When does a Dirac level dive? Critical couplings of the softened Coulomb field 1/(0.3 + √(r² + 0.09)) in two dimensions

In the continuum in two dimensions (ħ = c = 1, unit mass), the radial Dirac equations are G′ + κG/r = (1 + E − V)F and F′ − κF/r = (1 − E + V)G. Here V = −ζf, with f = 1/(0.3 + √(r² + 0.09)). For κ = −1/2, 1/2 and −3/2, bound the ζ at which the lowest level reaches the lower continuum, E = −1. Errors are relative to that ζ.

Bounds are rounded outwards (lower ones down, upper ones up). Errors come from the printed numbers.

At E = −1, eliminating F leaves the form ∫[(G′ + κG/r)²/(ζf) + (2 − ζf)G²] dr, which is positive until the level dives. Completing the square with any y(r) gives ζ ≥ inf L, where L = (2 + y′ − 2κy/r)/((1 + y²)f). Setting the form to zero for a trial G, with averages in G², gives ζ ≤ (1 + √(1 + PK))/P, with P = ⟨f⟩ and K = ⟨(G′/G + κ/r)²/f⟩. From a simple start, and with coefficients from convex optimization, each step adds the term that does best and can be rounded and proved in interval arithmetic, with near ties going to the shorter formula. A few of the others, picked by rank, are compared with it, using unrounded and uncertified optima. The tables give L at a few radii, the lower bound's error, and the time to round and prove it. Errors are measured from the middle of a validated node count's interval.

Take κ = −1/2.
1. With y = 0.5, L = (2 + 0.5/r)/(1.25f) ≥ 2.07, tightest at r ≈ 0.39.
2. Adding e^(−r) removes 97% of the error. That gain would be 98% as large with r e^(−0.5r) and 49% with r e^(−5r). With y = 1.295 − 1.294e^(−r), y′ + y/r = 1.295/r + 1.294(r − 1)e^(−r)/r and L ≥ 2.65, tightest at r ≈ 0.23 and 1.0.
A node count gives 2.6677 < ζ < 2.6678.
step | L(0.05) | L(0.22) | L(0.51) | L(1) | L(2) | error | time
1 | 5.80 | 2.30 | 2.13 | 2.69 | 4.18 | 22% | 10 ms
2 | 2.715 | 2.651 | 2.667 | 2.651 | 2.818 | 0.67% | 0.1 s
G = √r e^(−1.5r) has P ≈ 1.07162 and K = ⟨1.5²/f⟩ ≈ 2.37806, so ζ ≤ 2.691 (0.87%).

Take κ = 1/2.
1. With y = −0.5, L = (2 + 0.5/r)/(1.25f) ≥ 2.07, tightest at r ≈ 0.39.
2. Adding 1/√r removes 94% of the error. That gain would be 95% as large with 1/(0.2 + r). With y = 1.34 − 1.26/√r, y′ − y/r = −1.34/r + 1.89/r^(3/2) and L ≥ 3.394, tightest at r ≈ 0.25 and 0.92.
3. Adding r/√(0.25 + r²) removes 72% of the error. That gain would be 89% as large with r/(1 + r²). With y = 3 − 1.857/√r − 1.159r/√(0.25 + r²), y′ − y/r = −3/r + 2.7855/r^(3/2) + 9.272r²/(1 + 4r²)^(3/2) and L ≥ 3.46, tightest at r ≈ 0.47 and 1.3.
A node count gives 3.48519 < ζ < 3.48520.
step | L(0.06) | L(0.26) | L(0.58) | L(1.1) | L(2) | error | time
1 | 5.01 | 2.19 | 2.18 | 2.83 | 4.18 | 41% | 10 ms
2 | 4.241 | 3.395 | 3.442 | 3.420 | 3.862 | 2.6% | 0.1 s
3 | 3.686 | 3.482 | 3.467 | 3.469 | 3.553 | 0.72% | 0.2 s
G = r^(3/2) e^(−2.2r) has P ≈ 0.872090 and K = ⟨(2/r − 2.2)²/f⟩ ≈ 3.66288, so ζ ≤ 3.4951 (0.28%). G = r³ e^(−7.5√r) has P ≈ 0.866816 and K = ⟨(3.5/r − 3.75/√r)²/f⟩ ≈ 3.58466, so ζ ≤ 3.4917 (0.19%).

Take κ = −3/2.
1. With y = 0.6, L = (2 + 1.8/r)/(1.36f) ≥ 3.56, tightest at r ≈ 0.65.
2. Adding ln(1 + 2r) removes 98% of the error. That gain would be 98% as large with r/(2 + r). The constant drops out. With y = 0.708 ln(1 + 2r), y′ + 3y/r = 0.708(3 ln(1 + 2r)/r + 2/(1 + 2r)) and L ≥ 4.0224, tightest at r ≈ 0.55 and 1.3.
3. Adding r/(0.01 + r²) removes 31% of the error. That gain would be 87% as large with r e^(−5r). With y = 0.7088 ln(1 + 2r) − 0.002r/(0.01 + r²), y′ + 3y/r = 0.7088(3 ln(1 + 2r)/r + 2/(1 + 2r)) − 0.8(1 + 50r²)/(1 + 100r²)² and L ≥ 4.0246, tightest at r ≈ 0.48 and 1.4.
A node count gives 4.02956 < ζ < 4.02957.
step | L(0.2) | L(0.43) | L(0.76) | L(1.3) | L(2) | error | time
1 | 5.34 | 3.75 | 3.59 | 4.07 | 4.95 | 12% | 10 ms
2 | 4.1160 | 4.0258 | 4.0241 | 4.0227 | 4.0340 | 0.18% | 50 ms
3 | 4.0732 | 4.0254 | 4.0283 | 4.0251 | 4.0341 | 0.12% | 80 ms
G = r^(3/2) e^(−2.2r) has P ≈ 0.872090 and K = ⟨2.2²/f⟩ ≈ 6.14198, so ζ ≤ 4.0377 (0.20%). G = r³ e^(−7.6√r) has P ≈ 0.880141 and K = ⟨(1.5/r − 3.8/√r)²/f⟩ ≈ 6.26390, so ζ ≤ 4.0359 (0.16%).

The local and trial bounds alone prove that κ = −1/2 dives before κ = 1/2, and prove that κ = 1/2 dives before κ = −3/2.